The mixture A₅B₄ in a one-dimensional trap, with contact forces

Five bosons A of mass 1 and four bosons B of mass 2 move in ℝ, each with p²/2m + ½mx² (ħ = ω = 1). A pair at distance r has V = −0.1δ(r) for AA, V = −0.2δ(r) for AB and V = −0.2δ(r) for BB. E is the ground-state energy.

Bounds, including those on the pairs' levels, are rounded outwards (lower ones down, upper ones up). The gap and percentages come from the printed numbers.

The total mass is 5 + 8 = 13. Post's identity makes H − 1/2 a sum of pair terms ½wp² + ½kr² + V, with k = mm′/13 and w = (m + m′)²/(13mm′). For gδ(r) the lowest level is η√(wk), where 2Γ(¾ − η/2)/Γ(¼ − η/2) = −γ and γ = g/(w³k)^¼.
pair | number | k | w | √(wk) | γ | η | level ≥
AA | 10 | 1/13 | 4/13 | 0.15385 | −0.45962 | 0.18852 | 0.0290
AB | 20 | 2/13 | 9/26 | 0.2308 | −0.7076 | −0.0301 | −0.0070
BB | 6 | 4/13 | 4/13 | 0.3077 | −0.6500 | 0.0242 | 0.0074
So E ≥ 0.5 + 10 × 0.0290 − 20 × 0.0070 + 6 × 0.0074 = 0.6944.

The internal kinetic energy of A₅ and B₄ can be reshared, since any normalized mix of pᵢ − P/N, pⱼ − P′/N′ and two species' relative momentum is conjugate to r, with P and P′ their total momenta. A share s from N bosons of total mass M gives like pairs w = 4s/M, and n unlike pairs √w = Σ√(s(N − 1)²/Mn) + √((M + M′)²/13MM′n). A gives 0.31 (was 5/13) to AA and 0.69 (was 8/13) to AB; B gives 0.39 (was 5/13) to AB and 0.61 (was 8/13) to BB (20 ms to optimize).
pair | w, rounded down | √(wk) | γ | η | level ≥
AA | 0.31 × 4/5 ≥ 0.24800 | 0.1381 | −0.5403 | 0.1217 | 0.0168
AB | [√(0.69 × 4/25) + √(0.39 × 9/160) + √(13/800)]² ≥ 0.36948 | 0.2384 | −0.6739 | 0.0020 | 0.0004
BB | 0.61 × 1/2 ≥ 0.30500 | 0.3063 | −0.6543 | 0.0203 | 0.0062
Now E ≥ 0.5 + 10 × 0.0168 + 20 × 0.0004 + 6 × 0.0062 = 0.7132.

From above take exp(−½Σar²), with a = 0.11 for AA, 0.25 for AB and 0.48 for BB. A pair has ⟨r²⟩ = (1/2)R and ⟨δ⟩ = 1/√(πR), where R is its resistance in a network of conductances a. Modes within A have stiffness 5 × 0.11 + 4 × 0.25 = 1.55 and within B have stiffness 5 × 0.25 + 4 × 0.48 = 3.17. Energies are rounded up.
pair | R | (1/4)a(1/m + 1/m′) | (1/4)kR | ⟨V⟩ | all such pairs
AA | 2/1.55 ≈ 1.290 | 0.0550 | 0.0249 | −0.0496 | 0.3030
AB | (4/5)/1.55 + (3/4)/3.17 + 1/5.000 ≈ 0.9527 | 0.0938 | 0.0367 | −0.1156 | 0.2980
BB | 2/3.17 ≈ 0.6309 | 0.1200 | 0.0486 | −0.1420 | 0.1596
With the centre of mass, E ≤ 1.2606.

So 0.7132 ≤ E ≤ 1.2606. The gap 0.5474 is 15% of the trial state's Σ|⟨V⟩| = 3.66, and resharing closed 3% of Post's. Gaussians of the unrounded widths overshoot the reshared levels by totals of 0.0655 for AA, 0.3531 for AB and 0.1275 for BB, leaving 0.0013 for the trial state's extra kinetic energy and rounding.

Changing only AB gives:
V for AB | A's share to AB | Post | reshared | upper
0.2δ(r) | 0.46 | 4.558 | 4.672 | 5.191
−0.1δ(r) | 0.59 | 2.080 | 2.102 | 2.357
−0.4δ(r) | 0.81 | −3.324 | −2.802 | −1.266